Raising a lower bound a few operators at a time: 5 electrons in 4 orbitals of NC···Cl···SCH₃ with Cl 2.98 Å from C2 and 2.17 Å from S, with one electron removed

The reacting complex NC···Cl···SCH₃, with Cl 2.98 Å from C2 and 2.17 Å from S, in a straight line. We keep 5 electrons in 4 localized ROHF/6-31G* orbitals of the doublet, and freeze the other 50. Filled in the mean field: 1 = σ(Cl–S), 2 = p(Cl). Half filled: 3 = sp(C2). Empty: 4 = σ*(Cl–S).

Let a_p and b_p remove an up and a down electron from orbital p, and E_pq = a_p†a_q + b_p†b_q. Then H = Σ h_pq E_pq + ½ Σ (pq|rs) (E_pq E_rs − δ_qr E_ps) is defined by these rounded integrals, with h_pq = h_qp and (pq|rs) = (qp|rs) = (rs|pq). Any others are set to zero. That can drop small repulsion integrals. With that and the rounding, this H is only a model of the active space. Energies are in millihartree.
h11 = −2156, h22 = −1998, h33 = −1362, h44 = −1467, h12 = 4, h13 = −11, h14 = −277, h23 = 1, h24 = −9, h34 = 9
(11|11) = 521, (11|22) = 411, (11|33) = 167, (11|44) = 423, (22|22) = 523, (22|33) = 196, (22|44) = 335, (33|33) = 651, (33|44) = 154, (44|44) = 413
(12|12) = 26, (13|13) = 5, (14|14) = 111, (24|24) = 14, (34|34) = 4
(11|12) = −2, (11|13) = 25, (11|14) = 42, (11|24) = 2, (11|34) = −9, (22|13) = 11, (22|14) = 108, (22|24) = 4, (22|34) = 2, (33|13) = −36, (33|14) = 34, (33|34) = 37, (44|13) = 22, (44|14) = −17, (44|34) = −14
(12|24) = 17, (13|14) = −5, (13|34) = −3, (14|24) = 2, (14|34) = 11

Here we take one electron away, and keep the same orbitals and geometry.

E₀ is the lowest energy of this finite-basis H for N↑ = 2 up and N↓ = 2 down electrons. Write u_p = a_p†a_p and d_p = b_p†b_p for the occupations. ⟨H⟩ is linear in the moments, the expectation values of normal-ordered products, which make up the reduced density matrices (RDMs). As H is real, we can take the state to be real, so that a product and its adjoint have the same moment. We also average every state over exchanging up and down, so that ⟨d1⟩ = ⟨u1⟩ and so on. Minimizing ⟨H⟩ over all values of the moments that meet a chosen set of necessary conditions is a semidefinite program, and gives a lower bound (the variational 2-RDM method, or bootstrap).

The N-representability conditions that we impose are:
- Sum rules: ⟨(N↑ − 2)X⟩ = ⟨(N↓ − 2)X⟩ = 0, where X is 1, a_p†a_q or b_p†b_q.
- Products of occupations have the moments of some probability distribution over determinants. Any other moment has the box bounds ±0.5.
- The square O†O has ⟨O†O⟩ ≥ 0 for every real combination O of the operators in a chosen basis, so that their moment matrix ⟨A†B⟩ is positive semidefinite. It has a block for each way of changing N↑ and N↓, up to exchanging them: a†a (with b†b and 1), a†b, aa, ba, a†a†, a†b†, a and a†. Complete blocks give the P (pair), Q (hole pair) and G (particle–hole) conditions.

This H is small enough to diagonalize, so we do that first. To make a trial state, we take the main kets of the exact lowest state, and optimize and round their amplitudes. This trial state, which we don't normalize, gives an upper bound. In its kets, pq creates the singlet pair a_p†b_q† + a_q†b_p†, and pp creates a_p†b_p†.
ψ = 100|11 23⟩ + 12|14 23⟩ − 6|23 44⟩ − 4|12 34⟩ + |11 34⟩ + |12 44⟩
Its energy is U ≈ −5865.582. The orbitals hold 1.95, 1.00, 1.00 and 0.05 electrons. By the gap we mean U minus the lower bound, and by a gain or loss a rise or fall of the lower bound. We also solve with complete blocks beforehand, and use that bound and E₀ to judge our progress and decide when to stop.

We start with these operators in the basis:
Complete blocks: a†a, a†b
The bound is then −5869.53.

At each step we look for single operators or small groups that would rule out the current minimizer, and shortlist them, mainly by cheap estimates that use ψ. We try each candidate by solving again, and keep the one that raises the bound most per operator. Those that we show or work through are picked afterwards: the winner, and a sample that favours large gains and violations. Choices are made before rounding, and ties or very near ties are broken arbitrarily. Gains, losses and computed bounds follow from the rounded gaps, so a very small gain or loss shows as zero. Moments, matrix entries, weights and other diagnostics are each rounded from unrounded values, so they can disagree in the last digits, or show as zero when small. Numbers are computed in floating point unless they are called proved. Proved bounds are rounded outwards, and the windows between them come from the printed numbers. By the minimizer we mean the optimal moments, taken near their analytic centre if they aren't unique.

The dual solution is a certificate: it writes ⟨H⟩ as the bound plus nonnegative terms, such as weighted squares. A term's slack is its value in ψ, so the slacks add up to the gap and show where the bound, or ψ, falls short. In a tight certificate, an operator's square can therefore have a large weight only if the operator nearly annihilates ψ. A certificate's split into squares isn't unique, so squares that we quote in different places can come from different splits. If a square averages to −v at the minimizer, forcing it up to zero should raise the bound by about kv²/2, where k is its stiffness. A new operator often gains more than that, since it allows other squares too. One extra solve gives the stiffness of every square: 1/k = gᵀ(∇²Φ)⁻¹g, where g is the gradient of that average with respect to the independent moments, and Φ = −μ Σ log det is the interior-point solver's barrier, summed over the blocks and scalar inequalities, at the central path's point with μ = gap/200.

Step 1. The gap is 3.95. We try 23 candidates, and show 7.
Terms with most slack, taking at most one from each block: the square of a1†a2 + b1†b2 + 0.87 a2†a4 + 0.87 b2†b4 + … with weight 57 has 1.2; the square of a2†b4 − 0.64 a1†b4 + 0.64 a1†b2 + 0.3 a1†b1 + … with weight 50 has 0.44.
(a) The minimizer has ⟨a1†b1†b2a2⟩ = −0.067 (0.00 in ψ; coefficient 52 in ⟨H⟩, counting every term with this moment), ⟨u1⟩ = 0.973, ⟨u2⟩ = 0.504, ⟨u1d1⟩ = 0.95 and ⟨u2d2⟩ = 0.01. For O = a2†b2† + 0.9 a1†b1†,
⟨O†O⟩ = [1 − 2⟨u2⟩ + ⟨u2d2⟩] + 0.81[1 − 2⟨u1⟩ + ⟨u1d1⟩] + 1.8⟨a1†b1†b2a2⟩ = 0.002 + 0.003 − 0.121 = −0.116, against 0.003 in ψ.
Adding a1†b1† and a2†b2† would give the enlarged matrix the lowest eigenvalue −0.062, whose eigenvector's square has stiffness 2000, which suggests a gain of 3.8. They gain 2.25.
(b) The minimizer has ⟨a1†b1†b4a4⟩ = −0.080 (−0.057 in ψ; coefficient 222 in ⟨H⟩) and ⟨u4d4⟩ = 0.0047. For O = b4a4 + 0.1 b1a1,
⟨O†O⟩ = ⟨u4d4⟩ + 0.01⟨u1d1⟩ + 0.2⟨a1†b1†b4a4⟩ = 0.00470 + 0.00950 − 0.01600 = −0.00180, against 0.0016 in ψ.
Adding b1a1 and b4a4 would give eigenvalue −0.0019 and stiffness 76000, so we expect 0.14. They gain 0.16.
Gains from other candidates: b1a1, b4a1 and b2a2 → 0.08; b1a1, b2a2 and b1a4 → 0.08; b1a1, b3a3 and b4a4 → 0.34; b3a3 and b4a4 → 0.14; a1†b4† and a2†b2† → 0.23.
We keep a1†b1† and a2†b2†. Since a1†b1† puts an electron into the nearly full σ(Cl–S), it nearly annihilates ψ, and its square averages to only 0.0034 there. The new certificate has a1†b1† in the square of a2†b2† + 0.14 a1†b1†, with weight 189, and its cross terms with a1†b1† supply all of the coefficient 52 of ⟨a1†b1†b2a2⟩ in ⟨H⟩.

Step 2. The gap is 1.698. We try 22 candidates, and show 7.
Slack in each block or other part of the certificate, leaving out any that rounds to zero: determinants 0.01, a†a 1.07, a†b 0.59, a†b† 0.03.
The minimizer has ⟨a2†b2†b4a4⟩ = −0.023 (0.000 in ψ; coefficient 28 in ⟨H⟩), ⟨u2d2⟩ = 0.003 and ⟨u4d4⟩ = 0.005. For O = b2a2 + b4a4,
⟨O†O⟩ = ⟨u2d2⟩ + ⟨u4d4⟩ + 2⟨a2†b2†b4a4⟩ = 0.003 + 0.005 − 0.046 = −0.038, against 0.0035 in ψ.
Adding b2a2 and b4a4 would give eigenvalue −0.018 and stiffness 1100, so we expect 0.18. They gain 0.141.
Other candidates:
add | lowest eigenvector of the enlarged matrix | eigenvalue −v | eigenvector's square in ψ | k | kv²/2 | gain
b2a2, b3a3, b4a4 | 0.7 b4a4 + 0.6 b3a3 + 0.3 b2a2 | −0.043 | 0.0017 | 420 | 0.39 | 0.249
b3a3, b1a4 | b3a3 − 0.2 b1a4 | −0.00050 | 0.00051 | 74000 | 0.009 | 0.024
b3a3, b4a4 | 0.7 b3a3 + 0.7 b4a4 | −0.037 | 0.0017 | 370 | 0.25 | 0.124
a1†b2† | a2†b2† − 0.2 a1†b2† + 0.1 a1†b1† | −0.00032 | 0.00021 | 290000 | 0.015 | 0.033
a1†b4† | 0.8 a2†b2† + 0.5 a1†b1† − 0.4 a1†b4† | −0.0020 | 0.00051 | 48000 | 0.10 | 0.103
a4†b4† | 0.8 a2†b2† + 0.6 a1†b1† + 0.06 a4†b4† | −0.0023 | 0.00074 | 52000 | 0.14 | 0.159
We keep a4†b4†, which puts a pair into σ*(Cl–S).

Step 3. The gap is 1.539. We try 22 candidates, and show 8.
(a) The minimizer has ⟨u2⟩ = 0.5022 (0.5000 in ψ). For A = a2†b2†, B = a2†b4† and C = a4†b4†,
⟨A†A⟩ = 1 − 2⟨u2⟩ + ⟨u2d2⟩ = 0.00019
⟨A†B⟩ = −⟨a2†a4⟩ + ⟨d2a2†a4⟩ = −0.0131, ⟨B†B⟩ = 1 − ⟨u2⟩ − ⟨u4⟩ + ⟨u2d4⟩ = 0.49
⟨A†C⟩ = ⟨a2†b2†b4a4⟩ = −0.013, ⟨B†C⟩ = −⟨a2†a4⟩ + ⟨d4a2†a4⟩ = −0.01, ⟨C†C⟩ = 1 − 2⟨u4⟩ + ⟨u4d4⟩ = 0.96
So O = A + 0.03B + 0.01C has ⟨O†O⟩ = −0.00033, against 0.00034 in ψ.
Adding a2†b4† would give eigenvalue −0.00036 and stiffness 720000, so we expect 0.047. It gains 0.065.
(b) The minimizer has ⟨a3†b3†b4a4⟩ = −0.038 (0.00 in ψ; coefficient 8 in ⟨H⟩), ⟨u3d3⟩ = 0 and ⟨u4d4⟩ = 0.00. For O = b3a3 + 0.9 b4a4,
⟨O†O⟩ = ⟨u3d3⟩ + 0.81⟨u4d4⟩ + 1.8⟨a3†b3†b4a4⟩ = 0.000 + 0.000 − 0.068 = −0.068, against 0.0029 in ψ.
Adding b3a3 and b4a4 would give eigenvalue −0.036 and stiffness 370, so we expect 0.24. They gain 0.110.
(c) The minimizer has ⟨d3a1†a3⟩ = 0.0055 (0.000 in ψ; coefficient −144 in ⟨H⟩), ⟨u1d3⟩ = 0.49 and ⟨u3d3⟩ = 0. For O = b3a3 − 0.01 b1a3,
⟨O†O⟩ = ⟨u3d3⟩ + 0.0001⟨u1d3⟩ − 0.02⟨d3a1†a3⟩ = 0.000000 + 0.000049 − 0.000110 = −0.000061, against 0.000049 in ψ.
Adding b1a3 and b3a3 would give eigenvalue −0.000062 and stiffness 1800000, so we expect 0.003. They gain 0.009.
Gains from other candidates: b3a2 and b3a3 → 0.016; b3a3 and b2a4 → 0.010; a1†b2† → 0.060; a2†b1† → 0.060; a3†b3† → 0.019.
We keep a2†b4†, which puts a pair into p(Cl) and σ*(Cl–S).

Step 4. The gap is 1.474. We try 22 candidates, and show 3.
Terms with most slack: the square of u3 + d3 + 0.42 a1†a2 − 1.35 + … with weight 107 has 0.28; the square of a1†b1 − 0.59 a4†b4 + 0.55 a1†b3 − 0.28 a3†b4 + … with weight 102 has 0.24; the square of a2†b2† + 0.11 a1†b1† + … with weight 262 has 0.08.
(a) The minimizer has ⟨a1†b1†b3a3⟩ = −0.008 (0.000 in ψ; coefficient 10 in ⟨H⟩) and ⟨a3†b3†b4a4⟩ = −0.04 (0.00 in ψ; coefficient 8 in ⟨H⟩). For A = a1†b1†, B = a3†b3† and C = a4†b4†,
⟨A†A⟩ = 1 − 2⟨u1⟩ + ⟨u1d1⟩ = 0.006
⟨A†B⟩ = ⟨a1†b1†b3a3⟩ = −0.008, ⟨B†B⟩ = 1 − 2⟨u3⟩ + ⟨u3d3⟩ = 0.003
⟨A†C⟩ = ⟨a1†b1†b4a4⟩ = −0.07, ⟨B†C⟩ = ⟨a3†b3†b4a4⟩ = −0.04, ⟨C†C⟩ = 1 − 2⟨u4⟩ + ⟨u4d4⟩ = 0.96
So O = A + B + 0.1C has ⟨O†O⟩ = −0.019, against 0.0016 in ψ.
Adding a3†b3† would give eigenvalue −0.0090 and stiffness 400, so we expect 0.016. It gains 0.017.
(b) The minimizer has ⟨a3†b3†b4a4⟩ = −0.039 (0.00 in ψ; coefficient 8 in ⟨H⟩), ⟨u3d3⟩ = 0 and ⟨u4d4⟩ = 0.01. For O = b3a3 + 0.9 b4a4,
⟨O†O⟩ = ⟨u3d3⟩ + 0.81⟨u4d4⟩ + 1.8⟨a3†b3†b4a4⟩ = 0.000 + 0.008 − 0.070 = −0.062, against 0.0029 in ψ.
Adding b3a3 and b4a4 would give eigenvalue −0.037 and stiffness 370, so we expect 0.25. They gain 0.116.
Gains from other candidates: b2a2 and b4a4 → 0.026.
We keep b3a3 and b4a4. Since b4a4 takes an electron from the nearly empty σ*(Cl–S), it nearly annihilates ψ, and its square averages to only 0.0035 there. The new certificate has b4a4 in the square of b3a3 + 0.014 b4a4, with weight 154, and its cross terms with b4a4 supply 4.2 of the coefficient 8 of ⟨a3†b3†b4a4⟩ in ⟨H⟩.

Step 5. The gap is 1.358. We try 22 candidates, and show 6.
The minimizer has ⟨a2†b2†b4a4⟩ = −0.012 (0.000 in ψ; coefficient 28 in ⟨H⟩), ⟨u2d2⟩ = 0.005 and ⟨u4d4⟩ = 0.005. For O = b2a2 + b4a4,
⟨O†O⟩ = ⟨u2d2⟩ + ⟨u4d4⟩ + 2⟨a2†b2†b4a4⟩ = 0.0050 + 0.0050 − 0.0240 = −0.0140, against 0.0035 in ψ.
Adding b2a2 would give eigenvalue −0.0075 and stiffness 940, so we expect 0.026. It gains 0.023.
Other candidates:
add | eigenvector | −v | in ψ | k | kv²/2 | gain
b4a1 | 0.8 b3a3 + 0.5 b4a4 + 0.3 b4a1 | −0.00064 | 0.00024 | 21000 | 0.004 | 0.013
b2a4 | b3a3 + 0.04 b2a4 + … | −0.000018 | 0.000015 | 960000 | <0.001 | 0.000
a3†b2† | a2†b2† + 0.07 a1†b1† − 0.021 a3†b2† + … | −0.00021 | 0.00048 | 410000 | 0.009 | 0.016
a3†b3† | 0.7 a1†b1† + 0.7 a3†b3† + 0.05 a4†b4† + … | −0.0077 | 0.00010 | 290 | 0.009 | 0.008
a4†b2† | a2†b2† + 0.1 a1†b1† + 0.019 a4†b2† + … | −0.00018 | 0.00027 | 1200000 | 0.019 | 0.032
We keep a4†b2†, which puts a pair into p(Cl) and σ*(Cl–S).

Step 6. The gap is 1.326. We try 21 candidates, and show 4.
Gains from some candidates: b4a1 → 0.013; b2a2 → 0.024; a1†b2† → 0.013; a3†b3† → 0.008.
A larger group can help where its members can't. So when progress is slow, we may also add many of a block's operators at once, and repeatedly drop those that the certificate needs least. Of the groups along the way that are small enough for one step (never over 14) and keep over 15% of the gain that the pruning starts with, we take the one that gains most per operator. Blocks that are hardly violated or lack fewer than four operators are left out. A dash means that the operators added gain too little to be worth pruning, or that pruning left no such group.
block | lowest eigenvalue if complete | missing operators | gain from all | group left by pruning | its gain | per operator
ba | −0.011 | 14 | 0.414 | b1a1, b3a1, b4a1, b1a2, b2a2, b1a3, b1a4, b3a4 | 0.357 | 0.045
a†b† | −0.0079 | 11 | 0.243 | a1†b2†, a2†b1†, a4†b1† | 0.145 | 0.048
We keep a1†b2†, a2†b1† and a4†b1†.

Step 7. The gap is 1.181. We try 20 candidates, and show 6.
The minimizer has ⟨a2†b2†b4a4⟩ = −0.019 (0.000 in ψ; coefficient 28 in ⟨H⟩), ⟨u2d2⟩ = 0.002 and ⟨u4d4⟩ = 0.005. For O = b2a2 + 0.9 b4a4,
⟨O†O⟩ = ⟨u2d2⟩ + 0.81⟨u4d4⟩ + 1.8⟨a2†b2†b4a4⟩ = 0.002 + 0.004 − 0.034 = −0.028, against 0.0029 in ψ.
Adding b2a2 would give eigenvalue −0.016 and stiffness 1100, so we expect 0.14. It gains 0.111.
Other candidates:
add | eigenvector | −v | in ψ | k | kv²/2 | gain
b1a1 | 0.8 b3a3 + 0.6 b4a4 + 0.05 b1a1 | −0.0010 | 0.00033 | 13000 | 0.007 | 0.015
b4a1 | 0.8 b3a3 + 0.5 b4a4 + 0.3 b4a1 | −0.0011 | 0.00036 | 18000 | 0.011 | 0.020
b1a4 | 0.8 b3a3 + 0.5 b4a4 + 0.3 b1a4 | −0.0011 | 0.00036 | 18000 | 0.011 | 0.020
a1†b4† | 0.7 a1†b4† + 0.7 a4†b1† − 0.2 a1†b1† + 0.2 a4†b4† + … | −0.00038 | 0.00010 | 460000 | 0.033 | 0.042
a3†b3† | 0.7 a1†b1† + 0.7 a3†b3† + 0.1 a4†b1† + 0.06 a4†b4† + … | −0.014 | 0.0001 | 240 | 0.024 | 0.028
We keep b2a2, which takes a pair from p(Cl). The new certificate has b2a2 in the square of b2a2 + 0.72 b4a4 + 0.03 b3a3, with weight 8.9, and its cross terms with b2a2 supply 13 of the coefficient 28 of ⟨a2†b2†b4a4⟩ in ⟨H⟩.

Step 8. The gap is 1.070. We try 26 candidates, and show 6.
Slack by part: determinants 0.01, a†a 0.57, a†b 0.28, ba 0.01, a†b† 0.20.
Terms with most slack: the square of u3 + d3 + 0.28 u2 − 1.27 + … with weight 286 has 0.23; the square of a1†b2† + a2†b1† + 0.21 a2†b4† + 0.21 a4†b2† + … with weight 32 has 0.19.
The minimizer has ⟨a2†b2†b4a4⟩ = −0.0037 (0.000 in ψ; coefficient 28 in ⟨H⟩), ⟨u1d4⟩ = 0.018, ⟨u2d2⟩ = 0.0026, ⟨u4d4⟩ = 0.0051, ⟨d4a1†a4⟩ = −0.0090 and ⟨a1†b4†b2a2⟩ = 0.0004. For O = b4a4 + 0.8 b2a2 + 0.4 b4a1,
⟨O†O⟩ = ⟨u4d4⟩ + 0.64⟨u2d2⟩ + 0.16⟨u1d4⟩ + 1.6⟨a2†b2†b4a4⟩ + 0.8⟨d4a1†a4⟩ + 0.64⟨a1†b4†b2a2⟩ = 0.0051 + 0.0017 + 0.0029 − 0.0059 − 0.0072 + 0.0003 = −0.0031, against 0.00019 in ψ.
Adding b4a1 would give eigenvalue −0.0021 and stiffness 43000, so we expect 0.095. It gains 0.052.
Other candidates:
add | eigenvector | −v | in ψ | k | kv²/2 | gain
b1a1 | 0.8 b4a4 + 0.6 b2a2 + 0.3 b3a3 + 0.06 b1a1 | −0.0024 | 0.00016 | 32000 | 0.092 | 0.045
b2a3 | 0.8 b3a3 + 0.5 b2a2 + 0.3 b4a4 + 0.021 b2a3 | −0.00022 | 0.00062 | 100000 | 0.002 | 0.013
b1a4 | 0.7 b4a4 + 0.5 b2a2 + 0.4 b3a3 + 0.3 b1a4 | −0.0021 | 0.00015 | 43000 | 0.095 | 0.052
a1†b4† | 0.7 a1†b4† + 0.7 a4†b1† − 0.2 a1†b1† + 0.2 a4†b4† + … | −0.00036 | 0.00011 | 380000 | 0.025 | 0.028
a3†b3† | 0.7 a1†b1† + 0.7 a3†b3† + 0.1 a4†b1† + 0.06 a4†b4† + … | −0.012 | 0.0001 | 240 | 0.017 | 0.020
We keep b4a1, which takes a pair from σ(Cl–S) and σ*(Cl–S).

With 12 operators added, the bound is −5866.600 and the gap is 1.018. We stop here, because little is left to gain in this way.

To judge what completing one block would gain, we can add up kv²/2 over the negative eigenvectors that it would have at the last minimizer:
block | lowest eigenvalue | Σ kv²/2 | gain
aa | −0.000094 | <0.001 | 0.000
ba | −0.0024 | 0.063 | 0.267
a†a† | −0.000094 | <0.001 | 0.000
a†b† | −0.0032 | 0.031 | 0.069
Completing every block, which gives all of P, Q and G, would leave a gap of 0.694. Adding the T1 and T2 conditions as well, ⟨O†O + OO†⟩ ≥ 0 for every cubic O, would leave 0.107.

To see which of the first 7 choices still matter, we take each out of the final basis in turn:
operators | gain when added | loss if removed now
a1†b1†, a2†b2† | 2.25 | 2.44
a4†b4† | 0.159 | 0.101
a2†b4† | 0.065 | 0.252
b3a3, b4a4 | 0.116 | 0.305
a4†b2† | 0.032 | 0.251
a1†b2†, a2†b1†, a4†b1† | 0.145 | 0.243
b2a2 | 0.111 | 0.143

Call an orbital full if it holds over 1.5 electrons in ψ, empty if under 0.5, and otherwise half-full. This is what the bound loses when a whole class of operators is taken out of the basis, leaving aside the constant and any linear operators:
takes electrons from | puts them into | operators | loss
full | full | 3 | 0.167
half-full | full | 6 | 17.49
empty | full | 3 | 29.6
full | half-full | 6 | 6.96
half-full | half-full | 12 | 181.7
empty | half-full | 6 | 13.44
full | empty | 3 | 11.60
half-full | empty | 6 | 0.761
empty | empty | 3 | 0.131
empty, full | – | 1 | 0.052
half-full, half-full | – | 2 | 0.305
empty, empty | – | 1 | 0.271
– | full, full | 1 | 1.231
– | full, half-full | 2 | 0.242
– | half-full, half-full | 1 | 2.44
– | empty, half-full | 2 | 0.253
– | empty, full | 1 | 0.097
– | empty, empty | 1 | 0.101

The sum-of-squares certificate for the conditions that we chose, rounded to rational numbers and verified in exact arithmetic, proves E₀ ≥ −5866.601. These are some of its main squares:
weight | operator | slack
464 | a1†b4 − 0.31 a1†b1 + 0.26 a4†b4 − 0.14 a4†b1 + … | 0.08
380 | u3 + 0.85 d3 + 0.47 u2 − 1.35 + … | 0.18
276 | b1†b4 + 0.3 d2 + 0.29 u2 − 0.46 + … | 0.05
273 | a1†a4 + 0.31 d2 + 0.27 u2 − 0.42 + … | 0.06
105 | d3 + 0.94 d4 − 0.85 u4 − 0.68 + … | 0.09
77 | a1†b1 − a4†b4 + 0.27 a4†b1 + 0.27 a1†b3 + … | 0.14
To see why a1†b4 and a4†b1 go together, note that a1†b4|23 44⟩ = −a4†b1|11 23⟩. These kets have amplitudes −6 and 100 in ψ, so they cancel in a1†b4 − 0.06 a4†b1. Its square averages to 0.00082 in ψ, against 0.0043 for a1†b4 alone.
Note that a1†b1|14 23⟩ = −a4†b1|11 23⟩. These kets have amplitudes 12 and 100 in ψ, so they cancel in a1†b1 + 0.12 a4†b1. Its square averages to 0.0016 in ψ, against 0.020 for a1†b1 alone.

With the trial state, we have proved −5866.601 ≤ E₀ ≤ −5865.582, a window of 1.019. Our earlier diagonalization gave E₀ ≈ −5865.689, so the lower bound is off by 0.912 and the upper by 0.107.